Degenerate orbitals and ferromagnetism on a graph of six sites and eleven bonds

N electrons have the one-particle Hamiltonian T for each spin, and a repulsion U > 0 on every site. Find the lowest eigenvalue E₀ and all ground states for
  (a) T = (c₁†c₂ + 2c₁†c₃ + 3c₁†c₄ + c₁†c₅ + c₁†c₆ + c₂†c₃ + c₂†c₄ + 2c₃†c₄ + c₃†c₆ + c₄†c₅ + c₄†c₆ + h.c.) + 2c₁†c₁ + c₃†c₃ + 2c₄†c₄; N = 3
  (b) T = (2c₁†c₂ + 6c₁†c₃ + 10c₁†c₄ + 2c₁†c₅ + 2c₁†c₆ + c₂†c₃ + c₂†c₄ + 5c₃†c₄ + 2c₃†c₆ + 2c₄†c₅ + 2c₄†c₆ + h.c.) + 11c₁†c₁ + 4c₃†c₃ + 8c₄†c₄; N = 3
  (c) T = (4c₁†c₂ − c₁†c₃ + c₁†c₄ + 4c₁†c₅ + c₁†c₆ − 2c₂†c₃ + 4c₂†c₄ − 3c₃†c₄ + c₃†c₆ − 2c₄†c₅ − c₄†c₆ + h.c.) + 5c₁†c₁ − 2c₃†c₃ + 2c₄†c₄ − 3c₆†c₆; N = 3
  (d) T = (2c₁†c₂ + 4c₁†c₃ + 7c₁†c₄ + c₁†c₅ + 2c₁†c₆ + c₂†c₃ + c₂†c₄ + 3c₃†c₄ + c₃†c₆ + c₄†c₅ + 2c₄†c₆ + h.c.) + 8c₁†c₁ + c₃†c₃ + 5c₄†c₄; N = 3

(a) With b = c₁ + c₂ + c₃ + c₄, c₁ + c₄ + c₅, c₁ + c₃ + c₄ + c₆, Σ b†b has T's hoppings and the diagonal (3, 1, 2, 3, 1, 1). So T = Σ b†b − Σ c†c, and as the squares and the repulsion are nonnegative, E₀ ≥ −N = −3. Equality requires that no site is doubly occupied, and that all electrons are in orbitals that every b annihilates. These are spanned by
  φ₁ = (−1, 0, 0, 1, 0, 0)
  φ₂ = (−1, 0, 1, 0, 1, 0)
  φ₃ = (0, 1, −1, 0, 0, 1)
Filling each with spin up reaches the bound. Sites 4, 5 and 6 belong to one orbital each, so in a ground state each orbital has just one electron. Where two orbitals overlap, avoiding double occupancy then makes their spins symmetric (Mielke and Tasaki). Overlaps link φ₁ and φ₂ at site 1; φ₂ and φ₃ at site 3, so the ground states are one multiplet of spin 3/2, at E₀ = −3.

(b) With b = 2c₁ + c₂ + c₃ + c₄, 2c₁ + 2c₄ + c₅, 2c₁ + 2c₃ + 2c₄ + c₆, Σ b†b has T's hoppings and the diagonal (12, 1, 5, 9, 1, 1). So T = Σ b†b − Σ c†c, and E₀ ≥ −N = −3. The null orbitals are
  φ₁ = (−1, 1, 0, 1, 0, 0)
  φ₂ = (−1, 1, 1, 0, 2, 0)
  φ₃ = (0, 1, −1, 0, 0, 2)
Sites 4, 5 and 6 belong to one orbital each. Some of the overlaps link φ₁ and φ₂ at site 1; φ₁ and φ₃ at site 2, so the ground states are one multiplet of spin 3/2, at E₀ = −3.

(c) With b = 2c₁ + 2c₂ − c₃ + 2c₄, 2c₁ − c₄ + 2c₅, c₁ + c₃ − c₄ + c₆, Σ b†b has T's hoppings and the diagonal (9, 4, 2, 6, 4, 1). So T = Σ b†b − 4Σ c†c, and E₀ ≥ −4N = −12. The null orbitals are
  φ₁ = (2, −5, 2, 4, 0, 0)
  φ₂ = (−2, 3, 2, 0, 2, 0)
  φ₃ = (0, −1, −2, 0, 0, 2)
Sites 4, 5 and 6 belong to one orbital each. Some of the overlaps link φ₁ and φ₂ at site 1; φ₁ and φ₃ at site 2, so the ground states are one multiplet of spin 3/2, at E₀ = −12.

(d) With b = 2c₁ + c₂ + c₃ + c₄, c₁ + c₄ + c₅, 2c₁ + c₃ + 2c₄ + c₆, Σ b†b has T's hoppings and the diagonal (9, 1, 2, 6, 1, 1). So T = Σ b†b − Σ c†c, and E₀ ≥ −N = −3. The null orbitals are
  φ₁ = (−1, 1, 0, 1, 0, 0)
  φ₂ = (−1, 0, 2, 0, 1, 0)
  φ₃ = (0, 1, −1, 0, 0, 1)
Sites 4, 5 and 6 belong to one orbital each. Some of the overlaps link φ₁ and φ₂ at site 1; φ₁ and φ₃ at site 2, so the ground states are one multiplet of spin 3/2, at E₀ = −3.